Ground-state bootstrap of a Kerr oscillator with two- and three-photon driving

A bosonic mode a has, with no cut-off on the number of quanta,
  H = a†²a² + 2a†a + 2(a†² + a²) − 0.5(a†³ + a³) − 0.1(a†³a + a†a³).
Bound its lowest eigenvalue E₀ on both sides.

Bounds, including derived ones, are rounded outwards (lower ones down, upper ones up). Widths and growth factors come from the printed numbers, and keep two significant digits.

Means are taken in a ground state, averaged over complex conjugation, so they are real. The equation of motion is
  [a, H] = −0.3a†²a + 2a†a² − 0.1a³ − 1.5a†² + 4a† + 2a
For y(m, n) = ⟨a†ᵐaⁿ⟩, stationarity is the recursion
  −0.1(m − 3n) y(m + 2, n) + 2(m − n) y(m + 1, n + 1) − 0.1(3m − n) y(m, n + 2) + 1.5n y(m + 2, n − 1) − 1.5m y(m − 1, n + 2) + 0.1n(3n − 43) y(m + 1, n − 1) + (m − n)(m + n + 1) y(m, n) − 0.1m(3m − 43) y(m − 1, n + 1) + 1.5n(n − 1) y(m + 1, n − 2) − 1.5m(m − 1) y(m − 2, n + 1) + 0.1n(n − 1)(n − 22) y(m, n − 2) − 0.1m(m − 1)(m − 22) y(m − 2, n) + 0.5n(n − 2)(n − 1) y(m, n − 3) − 0.5m(m − 2)(m − 1) y(m − 3, n) = 0
Some of its first cases, as ⟨[O, H]⟩ = 0, are
  O = a: −0.1⟨a³⟩ + 1.7⟨a†a²⟩ − 1.5⟨a²⟩ + 6⟨a⟩ = 0
  O = a²: −0.2⟨a⁴⟩ + 4⟨a†a³⟩ − 0.6⟨a†²a²⟩ − 3⟨a†a²⟩ + 6⟨a²⟩ + 7.4⟨a†a⟩ − 3⟨a⟩ + 4 = 0
  O = a†a²: 0.1⟨a†a⁴⟩ + 1.5⟨a†²a³⟩ + 1.5⟨a⁴⟩ − 3⟨a†a³⟩ − 4⟨a³⟩ + 11.4⟨a†a²⟩ − 3⟨a²⟩ + 4⟨a⟩ = 0
  O = a³: −0.3⟨a⁵⟩ + 6⟨a†a⁴⟩ − 0.9⟨a†²a³⟩ − 4.5⟨a†²a²⟩ + 12⟨a³⟩ + 10.2⟨a†a²⟩ − 9⟨a†a⟩ + 11.4⟨a⟩ − 3 = 0
No operator lowers the ground energy, so ⟨O†[H, O]⟩ ≥ 0:
  O = a: 0.4⟨a†a³⟩ − 2⟨a†²a²⟩ + 1.5⟨a³⟩ − 4⟨a²⟩ − 2⟨a†a⟩ ≥ 0
  O = a†: −0.4⟨a†a³⟩ + 2⟨a†²a²⟩ − 1.5⟨a³⟩ + 3.4⟨a²⟩ + 6⟨a†a⟩ + 2 ≥ 0
  O = a†a: 0.4⟨a†a³⟩ + 4.5⟨a³⟩ − 8⟨a²⟩ ≥ 0
  O = a²: 0.8⟨a†²a⁴⟩ − 4⟨a†³a³⟩ + 3⟨a†a⁴⟩ − 7.4⟨a†a³⟩ − 6⟨a†²a²⟩ + 3⟨a³⟩ − 4⟨a²⟩ ≥ 0
  O = a†²: −0.8⟨a†²a⁴⟩ + 4⟨a†³a³⟩ − 3⟨a†a⁴⟩ + 3.4⟨a†a³⟩ + 30⟨a†²a²⟩ − 9⟨a³⟩ + 15.2⟨a²⟩ + 48⟨a†a⟩ + 12 ≥ 0

For a short certificate, H equals −2.07 + v†Gv, where the positive pivots of G's Gaussian elimination show that it is a sum of squares:
  v = (a², a†a, a, a†, 1), G = [0.9811, −0.1, −0.224, −0.5, 1.04; −0.1, 0.0189, 0.113, 0.111, −0.0799; −0.224, 0.113, 1.3179, 0.96, 0.155; −0.5, 0.111, 0.96, 0.823, −0.266; 1.04, −0.0799, 0.155, −0.266, 1.247], pivots ≈ 0.98, 0.0087, 0.33, 0.0034, 0.021
So E₀ ≥ −2.07.

By themselves, squares O†O with O above degree 2 add nothing, since their leading terms can't cancel. They count in the rows that impose both ⟨O†O⟩ ≥ 0 and ⟨O†[H, O]⟩ ≥ 0. The table has the least and greatest ⟨H⟩ that the constraints allow, for all O up to a degree, from exactly checked semidefinite duals. The width between them is relative to 0.761, the best upper bound's gain over the best coherent state, whose energy is about −1.075.

constraints | free moments | lower | upper | width | seconds
squares only | 8 | −2.035 | none | — | 0.02
both, degree 2 | 9 | −2.035 | −1.344 | 0.91 | 0.03
both, degree 3 | 12 | −1.8380 | −1.640 | 0.26 | 0.05
both, degree 4 | 15 | −1.835947584 | −1.835861 | 1.1×10⁻⁴ | 0.09
both, degree 5 | 18 | −1.835947552 | −1.835947551 | 1.3×10⁻⁹ | 0.2

A trial state with 70 oscillator states gives E₀ ≤ −1.835947551. With constraints left out at degree 4, each bound's distance from the opposite end of the best interval, [−1.835947552, −1.835947551], grows by the factor in brackets:

restriction | lower | upper
O above degree 2 only annihilates | −1.921 (×2.6×10⁶) | −1.539 (×3400)
O above degree 2 has at most one creation operator | −1.83672 (×23000) | −1.707 (×1500)
⟨O†[H, O]⟩ ≥ 0 only to degree 3, stationarity kept | −1.8359490 (×44) | −1.83572 (×2.6)
⟨O†O⟩ only to degree 3 | −1.83608 (×4000) | −1.787 (×570)

With ⟨H⟩ at most the trial state's energy, the constraints bound other means, beside uncertified values.

mean of | certified at degree 4 | an optimum with squares only
a†a | [0.69948, 0.69950] | 0.85
a†²a² | [1.18830, 1.18832] | 1.51
a† + a | [−0.32847, −0.32845] | −0.46
a†² + a² | [−1.89208, −1.89206] | −2.28

The best coherent state, rounded to a = −0.2 + i, gives E₀ ≤ −1.070. On the Fock states |0⟩, |1⟩, |2⟩, |3⟩, |4⟩,
  H = [0, 0, 2√2, −0.5√6, 0; 0, 2, 0, 1.9√6, −√6; 2√2, 0, 6, 0, 3.6√3; −0.5√6, 1.9√6, 0, 12, 0; 0, −√6, 3.6√3, 0, 20],
and the vector (1, −0.05, −0.49, 0.11, 0.14) gives E₀ ≤ −1.51. The ratio ⟨a†²a²⟩/⟨a†a⟩² is in [2.4285, 2.4288], so the quanta are bunched. The variance of a + a† is in [0.3989, 0.3991], below the vacuum's 1.